First stop band for sound in a laminate of four layers

Longitudinal waves cross an infinite laminate of period 1, obeying −(p u′)′ = λ w u with λ = (2πν)². Its layers have thicknesses d = 0.5, 0.2, 0.1 and 0.2, moduli p = 4, 20, 2 and 4, and densities w = 1, 1, 8 and 5. Bound the frequencies ν₁ and ν₂ at the edges of the first gap.

Bounds are rounded outwards (lower ones down, upper ones up). Percentages come from the printed numbers, and those after “at least” are rounded down.

The edges are the two lowest antiperiodic eigenvalues λⱼ = 1/xⱼ, and by Hadamard's theorem the period's transfer matrix has (2 + tr T)/4 = Π(1 − λxⱼ). A layer with r = d/p, m = wd and φ² = λrm multiplies (u, pu′) by [[cos φ, r sin φ/φ], [−λm sin φ/φ, cos φ]]. The running product T is a power series with exact rational coefficients, shown here cut short and rounded:

through layer | r | m | T₁₁ | T₁₂ | T₂₁ | T₂₂
1 | 0.125 | 0.5 | 1 − 0.03125λ + 0.00016276λ² | 0.125 − 0.0013021λ | −0.5λ + 0.0052083λ² | 1 − 0.03125λ + 0.00016276λ²
2 | 0.01 | 0.2 | 1 − 0.03725λ + 0.00024793λ² | 0.135 − 0.0017429λ | −0.7λ + 0.012025λ² | 1 − 0.05725λ + 0.00046293λ²
3 | 0.05 | 0.8 | 1 − 0.09225λ + 0.0018942λ² | 0.185 − 0.0076388λ | −1.5λ + 0.061158λ² | 1 − 0.18525λ + 0.0037889λ²
4 | 0.05 | 1 | 1 − 0.19225λ + 0.0079875λ² | 0.235 − 0.021943λ | −2.5λ + 0.19924λ² | 1 − 0.39525λ + 0.017705λ²

The full, unrounded product has
(2 + tr T)/4 ≈ 1 − 0.146875 λ + 0.006423068 λ² − 0.0001109572 λ³ + 1.024854×10⁻⁶ λ⁴ − 5.886041×10⁻⁹ λ⁵ + …

The xⱼ are the Green's operator's eigenvalues, all positive, and Newton's identities give its traces sₙ = Σ xⱼⁿ:
s₁ = Σr Σm/4 = 0.235×2.5/4 = 0.146875
s₂ ≈ 0.146875 s₁ − 0.006423068 × 2 ≈ 0.008726130
s₃ ≈ 0.146875 s₂ − 0.006423068 s₁ + 0.0001109572 × 3 ≈ 0.0006711338
s₄ ≈ 0.146875 s₃ − 0.006423068 s₂ + 0.0001109572 s₁ − 1.024854×10⁻⁶ × 4 ≈ 5.472167×10⁻⁵
s₅ ≈ 0.146875 s₄ − 0.006423068 s₃ + 0.0001109572 s₂ − 1.024854×10⁻⁶ s₁ + 5.886041×10⁻⁹ × 5 ≈ 4.573639×10⁻⁶

Since x₁ ≤ s₁, ν₁ ≥ 0.415 (Lyapunov, Krein). The ratio sₙ/sₙ₋₁ bounds x₁ from below, being a weighted mean of the xⱼ. Likewise the roots of (s₃ − xs₂)(s₅ − xs₄) = (s₄ − xs₃)² are Ritz values, and bound x₁ and x₂ from below. From these s₂ to s₅, x² − 0.117566x + 0.00277108 ≈ 0, so x₁ ≥ 0.084943 and x₂ ≥ 0.0326. Each leaves less of s₅ for the other: x₁⁵ + x₂⁵ ≤ s₅, with x₂ ≤ x₁, gives x₁ ≤ 0.085379 and x₂ ≤ 0.0433. The exact traces confirm all four. Without rounding, in terms of ν = 1/(2π√x), and ending at other traces, against a true gap of about 0.28108 (uncertified, from the roots of 2 + tr T):

last trace | ν₁ | ν₂ | share of the gap proved
1 | ≥ 0.415 | ≥ 0.587 | none
2 | [0.520, 0.653] | ≥ 0.619 | none
3 | [0.537, 0.574] | ≥ 0.649 | 26.7%
4 | [0.542, 0.554] | [0.688, 1.317] | 47.7%
5 | [0.5446, 0.5461] | [0.765, 0.882] | 77.9%
6 | [0.54505, 0.54517] | [0.812, 0.834] | 94.9%
7 | [0.5450869, 0.5450941] | [0.8237, 0.8274] | 99.1%
8 | [0.5450890, 0.5450896] | [0.82579, 0.82636] | 99.9%
9 | [0.5450892, 0.5450893] | [0.826113, 0.826203] | 99.98%

Nine traces take 35 ms and forbid 0.5450893 < ν < 0.826113, a band 41% as wide as its central frequency. By their upper bounds, the two edges supply at least 58% and 25% of s₁, and 92% and 7.6% of s₃. The travel time is Σ√(rm) ≈ 0.250 + 0.0447 + 0.200 + 0.224, so Bragg's condition gives ν ≈ 0.696, inside the gap.